Delsarte–Yudin and Cohn–Woo three-point bounds for 18 axes on ℝP⁶ with the logarithmic repulsion −ln r

N = 18 undirected axes in ℝ⁷ act as classical particles. Two at an angle θ have the distance r = sin θ. The energy E sums −ln r over all 153 pairs, and E₀ is its minimum.

Bounds are rounded outwards (lower ones down, upper ones up). The percentages that pairs and triples leave or close come from the printed bounds.

With t = cos²θ, a pair has f(t) = −½ ln(1 − t). The zonal polynomials of ℝP⁶ are P₁ = (7t − 1)/6, P₂ = (33t² − 18t + 1)/16, P₃ = (143t³ − 143t² + 33t − 1)/32, P₄ = (4199t⁴ − 6188t³ + 2730t² − 364t + 7)/384, … By the addition theorem, each structure factor S_k = 1 + (1/9) Σ_pairs P_k(t) is a sum of squares. For h = Σ c_k P_k,
E = 162 c₀ − 9 h(1) + Σ_pairs (f − h) + 9 Σ_(k≥1) c_k S_k,
so E₀ ≥ 162 c₀ − 9 h(1) if h ≤ f and c₁, c₂, … ≥ 0.

Where should h touch f? The uniform moments are ⟨t^j⟩ = 1/7, 1/21, … If S₁ to S_m vanished, a particle's 17 partners would have Σ t^j = 18⟨t^j⟩ − 1 = 11/7, −1/7, … up to j = m. Rule m, the Gauss or Radau quadrature for these sums, puts w partners at each root t of a polynomial. As f's derivatives are nonnegative, its Hermite interpolant there is an h ≤ f. Each has c_k ≥ 0, and proves E₀ ≥ 9 Σ w f. The last column is the rule's own 1 + Σ w P_(m+1)(t), which no real configuration can make negative. All entries are calculated from the unrounded t and w.
m | polynomial | t (w) | f(t) | lower bound | S_(m+1)
1 | 119t − 11 | 0.092 (17) | 0.04850 | 7.4199 | 0.59
At m = 2, the rule has a root outside (0, 1). Rule 1 has S₃ = 1.5, S₄ = 0.65, S₅ = 1.2, S₆ = 0.96, S₇ = 0.96, and nothing negative up to k = 12, so by duality those degrees add nothing.

The tangent at t = 0.1 is, to 6 decimals,
h = 0.05268 + 0.555556(t − 0.1)
= −0.002875 + 0.555556t
= 0.07649 + 0.47619 P₁.
Here f − h = (t − 0.1)² f⁽²⁾(ξ)/2 ≥ 0, h(1) = 0.55268 and E₀ ≥ 7.417.

Rule 1 needs equiangular axes with Σ_z (x·z)(z·y) = (18/7) x·y. Among the 16 triangles on a pair, positive minus negative products of cosines would number (4/7)/√t = 1.8795, so 8.94 would be positive, which isn't an integer. About one particle, each of its partners would see others at azimuthal cosines 0.233 (×8.94), −0.437 (×7.06), so (from the unrounded values) their structure factors on S⁵ would start 0, 0, 0.84, 0.51, 1.57, 1.51.

For three distinct particles x, y, z let u = x·y, v = x·z, p = y·z − uv and q = (1 − u²)(1 − v²). The zonal polynomials of the azimuths about x become Q₀ = 1, Q₁ = p, Q₂ = (6p² − q)/5, Q₃ = (8p³ − 3pq)/5, Q₄ = (80p⁴ − 48p²q + 3q²)/35, Q₅ = (24p⁵ − 20p³q + 3pq²)/7, … Averaged over triples, for i, j of the parity of k, M_k[i, j] = 16⟨u^i v^j Q_k⟩ + ⟨u^(i+j) (1 − u²)^k⟩ is positive semidefinite, by the same addition theorem, and the Gram determinant requires q ≥ p². A semidefinite program adds this up to total degree D, and interval arithmetic verifies its bound (D = 20 lost precision and is left out).
D | moments | nearest shells t (w) with w > 0.06, uncertified | lower bound | seconds
8 | 14 | 0.09 (17) | no gain | 0.1
12 | 33 | 0.09 (17) | no gain | 0.3
16 | 63 | 0.09 (17) | no gain | 0.9

The best of 1000 numerical descents has, numerically, 3 kinds of site (8 + 8 + 2), with t from 0 to 0.133. Its verified energy gives 7.4199 ≤ E₀ ≤ 7.4731. Random positions average 13.798, so the correlation energy (the amount that the upper bound saves) is 6.325. Pairs alone leave 0.84% of the correlation energy. Triples close 0% of that at D = 8, 0% at D = 12 and 0% at D = 16, leaving 0.84%.